Casimir inequalities for a spin-(2, ½, ½, 2) Heisenberg strip with four sites, two triangles and one square per cell

Each cell n ∈ ℤ has spins aₙ, bₙ, cₙ and dₙ of lengths 2, ½, ½ and 2 (ħ = 1), and

H = Σₙ [4 (aₙ·bₙ + cₙ·dₙ + aₙ·cₙ + bₙ·dₙ + cₙ·bₙ₊₁) + bₙ·cₙ + dₙ·aₙ₊₁].

Bound the ground-state energy per cell, e, in exact rationals by adding angular momenta.

Bounds and percentage ranges are rounded outwards (lower ends down, upper ends up), but a fraction's decimal after ≈ is rounded to the nearest. The gap and percentages come from the printed bounds.

Averaged over n, let x = ⟨aₙ·bₙ + cₙ·dₙ⟩/2, y = ⟨aₙ·cₙ + bₙ·dₙ⟩/2, z = ⟨bₙ·cₙ⟩, u = ⟨cₙ·bₙ₊₁⟩ and v = ⟨dₙ·aₙ₊₁⟩, so that e = 8x + 8y + z + 4u + v. A block here is two groups of spins, with one coupling inside each and one between them. The pairs in a group of total length A add up to [A(A + 1) − Σs(s + 1)]/2, and groups of lengths A ≥ B have a scalar product in [−B(A + 1), AB]. A block's lowest level, averaged over its images under the lattice's symmetries, is a linear inequality on the means, and a linear program combines these.

Single bonds give x ≥ −3/2, y ≥ −3/2, z ≥ −3/4, u ≥ −3/4 and v ≥ −6, so e ≥ −12 − 12 − 3/4 − 3 − 6 = −135/4 = −33.75.

Blocks of three spins:
- b₁·(a₁ + d₁) ≥ −½×(4 + 1), so x + y ≥ −5/2 (the last optimum had −3).
- With b₁ + c₁ of length 0 or 1, a₁·(b₁ + c₁) + 3 b₁·c₁ is at least 0 − 9/4 = −9/4 or −3 + 3/4 = −9/4, so x + y + 3z ≥ −9/4 (was −21/4).
- c₁·(d₁ + b₂) ≥ −½×(5/2 + 1), so x + u ≥ −7/4 (was −9/4).
- d₁·(c₁ + a₂) ≥ −2×(5/2 + 1), so x + v ≥ −7 (was −15/2).
- c₁·(a₁ + b₂) ≥ −½×(5/2 + 1), so y + u ≥ −7/4 (was −9/4).
Then e = (31/6)(x + y) + (1/3)(x + y + 3z) + (3/2)(x + u) + (x + v) + (5/2)(y + u) ≥ −155/12 − 3/4 − 21/8 − 7 − 35/8 = −83/3 ≈ −27.6667. An optimal point is x = −5/4, y = −5/4, z = 1/12, u = −1/2, v = −23/4.

Blocks of four spins:
- With b₁ + c₁ of length 0 or 1, (a₁ + d₁)·(b₁ + c₁) + 5 b₁·c₁ is at least 0 − 15/4 = −15/4 or −5 + 5/4 = −15/4, so 2x + 2y + 5z ≥ −15/4 (was −55/12).
- c₁·(a₁ + d₁ + b₂) ≥ −½×(9/2 + 1), so x + y + u ≥ −11/4 (was −3).
- d₁·(b₁ + c₁ + a₂) ≥ −2×(3 + 1), so x + y + v ≥ −8 (was −33/4).
Then e = (13/5)(x + y) + (1/5)(2x + 2y + 5z) + 4(x + y + u) + (x + y + v) ≥ −13/2 − 3/4 − 11 − 8 = −105/4 = −26.25. An optimal point is x = −1, y = −3/2, z = 1/4, u = −1/4, v = −11/2. Such blocks of five or six gain nothing in x, y, z, u and v alone.

All two-group blocks of up to six among seven consecutive spins (ordered a₁, b₁, c₁, d₁, a₂, …), with 15 unknowns, stay at −105/4.

From above, take products of blocks in which two groups at full length are coupled to their least total spin. The projection theorem gives the moments, and a bond between blocks has their product. Periods of 1 and 2 cells were searched.
- Single spins, repeated every two cells: point a₁, d₁, b₂, c₂ up and b₁, c₁, a₂, d₂ down. Then x = −1, y = −1, z = 1/4, u = −1/4 and v = −4, so e ≤ −83/4 = −20.75.
- Pairs: nothing lower was found.
- Up to four spins, repeated every two cells: couple a₁ + d₁ (spin 4) with b₁ + c₁ (spin 1) to total spin 3, pointing up, so that, for example, ⟨a₁·b₁⟩ = −5/4, ⟨aᶻ₁⟩ = 15/8 and ⟨bᶻ₁⟩ = −3/8; likewise a₂ + d₂ with b₂ + c₂, pointing down. Then x = −5/4, y = −5/4, z = 1/4, u = −9/64 and v = −225/64, so e ≤ −1525/64 ≈ −23.8281.

Numerically, weighted clusters of 8 spins certify e ≥ −25.550 (0.2 s for the best cluster tried), and a matrix-product state of bond dimension 32 certifies e ≤ −24.996 (2 s). The gap between the rational bounds −105/4 and −1525/64 is 2.42, about 9.7% of |e| ≈ 24.996. By the numerical bounds, the rational lower bound's own error is 28 to 52% of that gap.

The matrix-product state has x = −1.2303, y = −1.2113, z = 0.2471, u = −0.2307 and v = −4.7877 (uncertified). Its excess over −105/4, which includes its own error, is the sum of each inequality's slack times its multiplier:

inequality | slack | multiplier | product
x + y ≥ −5/2 | 0.0584 | 13/5 | 0.1518
2x + 2y + 5z ≥ −15/4 | 0.1023 | 1/5 | 0.0205
x + y + u ≥ −11/4 | 0.0777 | 4 | 0.3108
x + y + v ≥ −8 | 0.7707 | 1 | 0.7707

These products, from the rounded means, add up to 1.2538.

With coupling J on the z and v bonds, e = 8x + 8y + Jz + 4u + Jv. The inequalities above give:

J | optimal x, y, z, u, v | e ≥
0 to 20/7 | −3/2, −1, 1/4, −1/4, −11/2 | −21 − (21/4)J
20/7 to 16 | −1, −1, 1/20, −3/4, −6 | −19 − (119/20)J